Chiral Rabi model with a Stark term: which of two sectors lies lower

A doublet (σz = ±1, σ₊ = σ₋† = |↑⟩⟨↓|) couples to untruncated oscillators a and b. In units of a's quantum,
H = a†a + 0.75b†b + 2.5σz − 0.1σz a†a + 0.2(aσ₊ + a†σ₋) + 0.2(b†σ₊ + bσ₋).
E₁ is the lowest energy among the states that H connects to |0,0,↓⟩ (no quanta in a, none in b), and E₂ the same for |0,1,↓⟩. Enclose E₂ − E₁.

Bounds are rounded outwards (lower ones down, upper ones up), and pivots are rounded down. Gaps come from the printed numbers.

First sector. aσ₊ annihilates |0,0,↓⟩, and b†σ₊ and a†σ₋ alternately generate |0,0,↓⟩, |0,1,↑⟩, |1,1,↓⟩, |1,2,↑⟩, |2,2,↓⟩, …. In this chain d(n) = ⟨n|H|n⟩ and β(n) = ⟨n−1|H|n⟩², counting sites from 0.
|j,j,↓⟩: d(2j) = j + 0.75j − 2.5 + 0.1j = 1.85j − 2.5, β(2j) = 0.04j.
|j,j+1,↑⟩: d(2j+1) = j + 0.75(j+1) + 2.5 − 0.1j = 1.65j + 3.25, β(2j+1) = 0.04(j+1).
Thus d = −2.5, 3.25, −0.65, 4.9, 1.2, 6.55, 3.05, 8.2, … and β = 0, 0.04, 0.04, 0.08, 0.08, 0.12, 0.12, 0.16, ….

Second sector. aσ₊ annihilates |0,1,↓⟩, and b†σ₊ and a†σ₋ alternately generate |0,1,↓⟩, |0,2,↑⟩, |1,2,↓⟩, |1,3,↑⟩, |2,3,↓⟩, ….
|j,j+1,↓⟩: d(2j) = j + 0.75(j+1) − 2.5 + 0.1j = 1.85j − 1.75, β(2j) = 0.04j.
|j,j+2,↑⟩: d(2j+1) = j + 0.75(j+2) + 2.5 − 0.1j = 1.65j + 4, β(2j+1) = 0.04(j+2).
Thus d = −1.75, 4, 0.1, 5.65, 1.95, 7.3, 3.8, 8.95, … and β = 0, 0.08, 0.04, 0.12, 0.08, 0.16, 0.12, 0.2, ….

In the first sector, ψ = (20, −1) has Σψ² = 401 and Σdψ² = −1000 + 3.25 = −996.75, and the links subtract 2(20√0.04) ≥ 8, so ⟨H⟩ ≤ (−996.75 − 8)/401 ≤ −2.505. For any weight q > 0, a link can lower the energy by at most qψ(n)² + (β/q)ψ(n−1)², by a completed square. So H ≥ diag R, with R(n) = d(n) − q(n) − β(n+1)/q(n+1) and q(0) = 0. In the second sector, q(2j) = 1.6j and q(2j+1) = 1.6(j+2) give
R(2j) = 1.85j − 1.75 − 1.6j − 0.025 = 0.25j − 1.775,
R(2j+1) = 1.65j + 4 − 1.6(j+2) − 0.025 = 0.05j + 0.775.
Beyond site 3, R(n) ≥ R(4) = −1.275 ≥ x = −1.765, so there the pivots of H − x, eliminated inwards by p(n) = d(n) − x − β(n+1)/p(n+1), are at least q(n). From q(4) = 3.2, rounding down:
p(3): 7.415 − 0.08/3.2 → 7.39
p(2): 1.865 − 0.12/7.39 → 1.848
p(1): 5.765 − 0.04/1.848 → 5.743
p(0): 0.015 − 0.08/5.743 → 0.001
All are positive, so E₂ ≥ −1.765 > −2.505 ≥ E₁.

Conversely, for E₂, ψ = (20, −1) has Σψ² = 401 and Σdψ² = −700 + 4 = −696, and the links subtract 2(20√0.08) ≥ 11.31, so ⟨H⟩ ≤ (−696 − 11.31)/401 ≤ −1.763. For E₁, q(2j) = 1.6j and q(2j+1) = 1.6(j+1) give
R(2j) = 1.85j − 2.5 − 1.6j − 0.025 = 0.25j − 2.525,
R(2j+1) = 1.65j + 3.25 − 1.6(j+1) − 0.025 = 0.05j + 1.625.
Beyond site 3, R(n) ≥ R(4) = −2.025 ≥ x = −2.508, and from q(4) = 3.2:
p(3): 7.408 − 0.08/3.2 → 7.383
p(2): 1.858 − 0.08/7.383 → 1.847
p(1): 5.758 − 0.04/1.847 → 5.736
p(0): 0.008 − 0.04/5.736 → 0.001
Hence 0.74 ≤ E₂ − E₁ ≤ −1.763 + 2.508 = 0.745.

With more digits, and the two gaps' sum relative to the splitting of about 0.743:
last site kept | E₁ | E₂ | both gaps/splitting | decided | time
1 | [−2.506979, −2.506948] | [−1.763940, −1.763879] | 1.2e-4 | yes | 6 ms
2 | [−2.50697455, −2.50697418] | [−1.76393200, −1.76393128] | 1.5e-6 | yes | 7 ms
3 | [−2.5069743428, −2.5069743422] | [−1.7639317409, −1.7639317392] | 3.1e-9 | yes | 7 ms
So 0.7430426013 ≤ E₂ − E₁ ≤ 0.7430426036 from the last row, against 0.75 without the coupling. The last row's upper states have ⟨a†a⟩ ≈ 1.43e-5, ⟨b†b⟩ ≈ 0.00123 and ⟨σz⟩ ≈ −0.998, against ⟨a†a⟩ ≈ 2.84e-5, ⟨b†b⟩ ≈ 1.00 and ⟨σz⟩ ≈ −0.995 (uncertified).

With the couplings scaled by λ:
λ | E₂ − E₁
0.25 | [0.749, 0.750]
0.5 | [0.748, 0.749]
0.75 | [0.746, 0.747]
1 | [0.743, 0.744]
1.25 | [0.739, 0.740]
1.5 | [0.734, 0.735]
2 | [0.722, 0.723]